Bazley's matrices for the lowest ¹Gᵉ state of Si¹²⁺

In the continuum, with a fixed nucleus, in units of 1/14 bohr and 196 hartree,
H = p₁²/2 + p₂²/2 − 1/r₁ − 1/r₂ + 1/(14r₁₂).
Bound E, the bottom of the spectrum with L = 4, S = 0 and even parity.

Final and intermediate bounds are rounded outwards (lower ones down, upper ones up), with their coefficients rounded in the safe direction. Gaps come from the printed bounds.

1. No repulsion. The lowest ¹Gᵉ levels Eₖ are −13/25 (1s5g), −37/72 (1s6g), −25/49 (1s7g) and −65/128 (1s8g), with the continuum at −1/2, so E ≥ −0.52. The radial functions, before normalizing, are
1s: e^(−r); 5g: r⁴e^(−r/5); 6g: (30r⁴ − r⁵)e^(−r/6); 7g: (2695r⁴ − 154r⁵ + 2r⁶)e^(−r/7).

2. The matrix B of r₁₂. With x < y the two radii, r₁₂'s Legendre series contains (x²/(3y) + y)P₀ and (x⁶/(11y⁵) − x⁴/(7y³))P₄. Call their direct and exchange radial integrals Dₖ and Xₖ. For example, the 1s cloud, spherically averaged, lies at a mean distance r + 1/r − (1/r + 1/2)e^(−2r) from a point at radius r.
B₁₁ = D₀ + X₄/9 ≈ 27.5400, with D₀ ≈ 27.5400, X₄ ≈ −0.00000030
B₁₂ = D₀ + X₄/9 ≈ −7.51249, with D₀ ≈ −7.51249, X₄ ≈ −0.00000030
B₂₂ = D₀ + X₄/9 ≈ 44.0278, with D₀ ≈ 44.0278, X₄ ≈ −0.00000031
B₁₃ = D₀ + X₄/9 ≈ −2.60442, with D₀ ≈ −2.60442, X₄ ≈ −0.00000028
B₂₃ = D₀ + X₄/9 ≈ −12.2184, with D₀ ≈ −12.2184, X₄ ≈ −0.00000029
B₃₃ = D₀ + X₄/9 ≈ 63.5204, with D₀ ≈ 63.5204, X₄ ≈ −0.00000026

3. Projecting the repulsion. On any span of these states, 1/(14r₁₂) ≥ B⁻¹/14 by Cauchy–Schwarz, while states outside it keep at least the next bare level. With 1s5g alone, B₁₁ ≤ 27.540 gives E ≥ min(−13/25 + 1/(14·27.540), −37/72) ≥ −0.517407.
For more states, let M = 14B + diag(1/(Eₖ − e)). By Sylvester's law of inertia, the projected operator has as many levels below e as there are Eₖ < e, less the number of M's negative pivots. Each M below comes from the rounded B, and its pivots have the same signs with the exact B.
With 1s6g added, at e = −0.517323, above one bare level, M ≈ [12.0075, −105.17486; −105.17486, 907.5854] has pivots 12.0, −13.7. So E ≥ −0.517323.
With 1s7g added, at e = −0.517300, above one bare level, M ≈ [15.1896, −105.17486, −36.46188; −105.17486, 909.5488, −171.0576; −36.46188, −171.0576, 1030.2117] has pivots 15.2, 181, −46.7. So E ≥ −0.517300.
Likewise, at e = −0.512070, above two bare levels, M ≈ [259.4566, −105.17486, −36.46188; −105.17486, 66.6030, −171.0576; −36.46188, −171.0576, 1425.2147] has pivots 259, 24.0, −20.8, so the second ¹Gᵉ level is at least −0.512070.

4. A trial state. Couple the orbitals e^(−16r) (s) and r⁴e^(−3r) (g), which have ⟨p²⟩ = 256 and 9, and ⟨1/r⟩ = 16 and 0.6.
The first has the potential 1/r − (1/r + 16)e^(−32r), which over the second's radial density (17496r¹⁰/175)e^(−6r) gives F⁰ ≈ 0.6 − 0.0000000058 − 0.000000024 ≈ 0.600000. Slater's other integral is G⁴ ≈ 0.00000090, and 1/r₁₂ gives F⁰ + G⁴/9 ≈ 0.600000.
Multiplying the exponents by t gives ⟨H⟩ ≤ 132.5t² − 16.55714t, whose minimum at t ≈ 0.06248 proves E ≤ −0.517243.

Result: −0.5173 ≤ E ≤ −0.517243. Relative to the trial energy's rise above step 1, 0.002757, the gaps are 5.9% (one state), 2.9% (two states) and 2.1% (three states). Removing the outer particle within this sector takes between 3.379 and 3.391 hartrees.

Second case. Bazley's matrices for the lowest ¹Gᵉ state of Ar¹⁶⁺. With a fixed nucleus, in units of 1/18 bohr and 324 hartree,
H = p₁²/2 + p₂²/2 − 1/r₁ − 1/r₂ + 1/(18r₁₂).

1. No repulsion. As in the last case.

2. The matrix B of r₁₂. As in the last case.

3. Projecting the repulsion. On any span of these states, 1/(18r₁₂) ≥ B⁻¹/18 by Cauchy–Schwarz, while states outside it keep at least the next bare level. With 1s5g alone, B₁₁ ≤ 27.540 gives E ≥ min(−13/25 + 1/(18·27.540), −37/72) ≥ −0.517983.
For more states, let M = 18B + diag(1/(Eₖ − e)).
With 1s6g added, at e = −0.517909, above one bare level, M ≈ [17.4799, −135.22482; −135.22482, 1041.2497] has pivots 17.5, −4.85. So E ≥ −0.517909.
With 1s7g added, at e = −0.517889, above one bare level, M ≈ [22.0109, −135.22482, −46.87956; −135.22482, 1042.4935, −219.9312; −46.87956, −219.9312, 1273.4922] has pivots 22.0, 212, −44.9. So E ≥ −0.517889.
Likewise, at e = −0.512474, above two bare levels, M ≈ [362.8473, −135.22482, −46.87956; −135.22482, 85.7311, −219.9312; −46.87956, −219.9312, 1583.9117] has pivots 363, 35.3, −17.1, so the second ¹Gᵉ level is at least −0.512474.

4. A trial state. Couple the orbitals e^(−16r) (s) and r⁴e^(−3r) (g), which have ⟨p²⟩ = 256 and 9, and ⟨1/r⟩ = 16 and 0.6.
The first has the potential 1/r − (1/r + 16)e^(−32r), which over the second's radial density (17496r¹⁰/175)e^(−6r) gives F⁰ ≈ 0.6 − 0.0000000058 − 0.000000024 ≈ 0.600000. Slater's other integral is G⁴ ≈ 0.00000090, and 1/r₁₂ gives F⁰ + G⁴/9 ≈ 0.600000.
Multiplying the exponents by t gives ⟨H⟩ ≤ 132.5t² − 16.56666t, whose minimum at t ≈ 0.06252 proves E ≤ −0.517838.

Result: −0.517889 ≤ E ≤ −0.517838. Relative to the trial energy's rise above step 1, 0.002162, the gaps are 6.7% (one state), 3.3% (two states) and 2.4% (three states). Removing the outer particle within this sector takes between 5.779 and 5.797 hartrees.

Third case. Bazley's matrices for the lowest ¹Gᵉ state of Fe²⁴⁺. With a fixed nucleus, in units of 1/26 bohr and 676 hartree,
H = p₁²/2 + p₂²/2 − 1/r₁ − 1/r₂ + 1/(26r₁₂).

1. No repulsion. As in the last case.

2. The matrix B of r₁₂. As in the last case.

3. Projecting the repulsion. On any span of these states, 1/(26r₁₂) ≥ B⁻¹/26 by Cauchy–Schwarz, while states outside it keep at least the next bare level. With 1s5g alone, B₁₁ ≤ 27.540 gives E ≥ min(−13/25 + 1/(26·27.540), −37/72) ≥ −0.518604.
For more states, let M = 26B + diag(1/(Eₖ − e)).
With 1s6g added, at e = −0.518547, above one bare level, M ≈ [27.8088, −195.32474; −195.32474, 1359.4021] has pivots 27.8, −12.5. So E ≥ −0.518547.
With 1s7g added, at e = −0.518531, above one bare level, M ≈ [35.3048, −195.32474, −67.71492; −195.32474, 1360.1420, −317.6784; −67.71492, −317.6784, 1771.6228] has pivots 35.3, 280, −73.1. So E ≥ −0.518531.
Likewise, at e = −0.512910, above two bare levels, M ≈ [574.9963, −195.32474, −67.71492; −195.32474, 123.1564, −317.6784; −67.71492, −317.6784, 2021.0907] has pivots 575, 56.8, −30.1, so the second ¹Gᵉ level is at least −0.512910.

4. A trial state. Couple the orbitals e^(−21r) (s) and r⁴e^(−4r) (g), which have ⟨p²⟩ = 441 and 16, and ⟨1/r⟩ = 21 and 0.8.
The first has the potential 1/r − (1/r + 21)e^(−42r), which over the second's radial density (33554432r¹⁰/14175)e^(−8r) gives F⁰ ≈ 0.8 − 0.0000000088 − 0.000000037 ≈ 0.800000. Slater's other integral is G⁴ ≈ 0.0000014, and 1/r₁₂ gives F⁰ + G⁴/9 ≈ 0.800000.
Multiplying the exponents by t gives ⟨H⟩ ≤ 228.5t² − 21.76923t, whose minimum at t ≈ 0.04764 proves E ≤ −0.518489.

Result: −0.518531 ≤ E ≤ −0.518489. Relative to the trial energy's rise above step 1, 0.001511, the gaps are 7.6% (one state), 3.8% (two states) and 2.8% (three states). Removing the outer particle within this sector takes between 12.498 and 12.527 hartrees.